Free energy of the Ising model with four-spin terms on the square lattice

The infinite square lattice has a site at each integer (x,y). Bonds join sites that differ by (1,0) or (0,1). Each site has a spin + or −, and δᵢⱼ is 1 for equal spins and 0 otherwise. Likewise tᵢⱼₖₗ = 1 marks four spins whose product is +. The Boltzmann weight has a factor 2^δᵢⱼ for each bond and (1/3)^(tᵢⱼₖₗ) for each set of four sites that form a ring of bonds. Bound κ = lim Z^(1/N), where Z sums these weights on a rectangle of N sites with free boundaries. The free energy per site is −kT ln κ.

Bounds are rounded outwards (lower ones down, upper ones up). Gaps and percentages come from the printed numbers.

Let λₙ and μₙ be the growth factors of Z per row on an open strip and on a cylinder, with rows of n sites. Building Z column by column instead uses a matrix S that is symmetric, because the weights are mirror symmetric. Rayleigh's principle for S, with half of a strip as trial vector, gives κ^(n−m) ≥ λₙ/λₘ for odd m < n, and tr Sⁿ gives κⁿ ≤ μₙ for even n (Calkin–Wilf).

Each growth factor is the top eigenvalue of a transfer matrix T. Rows equivalent under spatial symmetry or exchanging + with − form one class. Entry (i, j) sums the weights of all rows of class j that can follow one of class i.

Strip of 1, on + alone: λ₁ = 3.
Strip of 2, on ++, +−: 3T = [10 12; 24 5], so λ₂ = (15 + √1177)/6 ≈ 8.2179.
Cylinder of 2, joined both ways round, on ++, +−: 9T = [20 36; 144 5], so μ₂ = (25 + 3√2329)/18 ≈ 9.4322.
Strip of 3, on +++, ++−, +−+: T = [4 8 6; 8 14 2; 24 8 1] has the characteristic factor x³ − 19x² − 150x + 1320, so λ₃ ≈ 23.025.
Cylinder of 3, on +++, ++−: 3T = [8 36; 48 26], so μ₃ = (17 + 3√201)/3 ≈ 19.844.
Strip of 4, on ++++, +++−, ++−+, ++−−, +−+−, +−−+: 27T = [136 240 360 96 216 144; 240 356 480 360 90 60; 720 960 178 120 30 180; 192 720 120 68 72 432; 1728 720 120 288 17 48; 576 240 360 864 24 34] maps (26, 32, 40, 32, 49, 39) to (44888, 55102, 68890, 55384, 84689, 67206), so 55102/32 ≤ 27λ₄ ≤ 55384/32. Numerically, λ₄ ≈ 63.878.
Cylinder of 4, on ++++, +++−, ++−−, +−+−: 81T = [272 1440 576 648; 1440 3236 720 90; 1152 1440 2660 72; 10368 1440 576 17] maps (21, 32, 31, 56) to (105936, 161152, 156764, 282616), so 161152/32 ≤ 81μ₄ ≤ 156764/31. Numerically, μ₄ ≈ 62.265.
Strip of 5, on +++++, ++++−, +++−+, +++−−, ++−++, ++−+−, ++−−+, +−++−, +−+−+, +−−−+: 27T = [176 288 432 192 216 432 288 432 324 144; 288 376 480 720 432 756 480 180 108 72; 864 960 1340 1008 144 240 360 252 54 144; 192 720 504 520 48 180 504 720 108 432; 864 1728 288 192 44 72 432 432 36 1296; 1728 3024 480 720 72 94 480 180 18 432; 576 960 360 1008 216 240 1340 252 36 216; 1728 720 504 2880 432 180 504 130 12 48; 5184 1728 432 1728 144 72 288 48 11 216; 576 288 288 1728 1296 432 432 48 54 44] maps (6, 7, 9, 7, 9, 11, 9, 11, 14, 9) to (28176, 34384, 43020, 34636, 43212, 53018, 42336, 52538, 66490, 42144), so 42144/9 ≤ 27λ₅ ≤ 34636/7. Numerically, λ₅ ≈ 177.98.

Each eigenvalue lies between a Rayleigh quotient and the largest ratio (Tv)ᵢ/vᵢ of a positive vector (Collatz–Wielandt), and what follows uses those enclosures unrounded, or the exact values. The table skips some odd n, takes the best m, and gives the least gap so far in ln κ over the estimated entropy, Δ ≈ 0.562 per site.
n | m | κ ≥ | κ ≤ | gap/Δ | time
2 | 1 | 2.7393 | 3.0712 | 20% | <0.01 s
3 | 1 | 2.7703 | – | 18% | <0.01 s
4 | 3 | 2.7743 | 2.8091 | 2.2% | <0.01 s
5 | 3 | 2.7802 | – | 1.8% | <0.01 s
6 | 5 | 2.7810 | 2.7860 | 0.32% | <0.01 s
8 | 7 | 2.78232 | 2.78310 | 0.050% | <0.01 s
10 | 9 | 2.78256 | 2.78270 | 0.0090% | 0.02 s
12 | 11 | 2.782611 | 2.782634 | 0.0015% | 0.04 s
14 | 13 | 2.7826203 | 2.7826244 | 0.00026% | 0.2 s
16 | 15 | 2.78262202 | 2.78262273 | 4.5×10⁻⁵% | 0.8 s

Parity matters here: λ₃/λ₂ = 2.802 exceeds κ and μ₃^(1/3) = 2.707 is below κ. In ln κ, the row n = 4 lies 0.53% of Δ below the best lower bound and 1.7% above the best upper one, whereas the naive λ₄^(1/4) = 2.827 lies 2.8% above the upper.

Altogether 1.02339365 ≤ ln κ ≤ 1.02339392. Averaging each interaction independently, like Pauling, gives κ ≈ 2 × (3/2)² × 2/3 = 3.0000, whose logarithm lies 13% of Δ above the upper bound.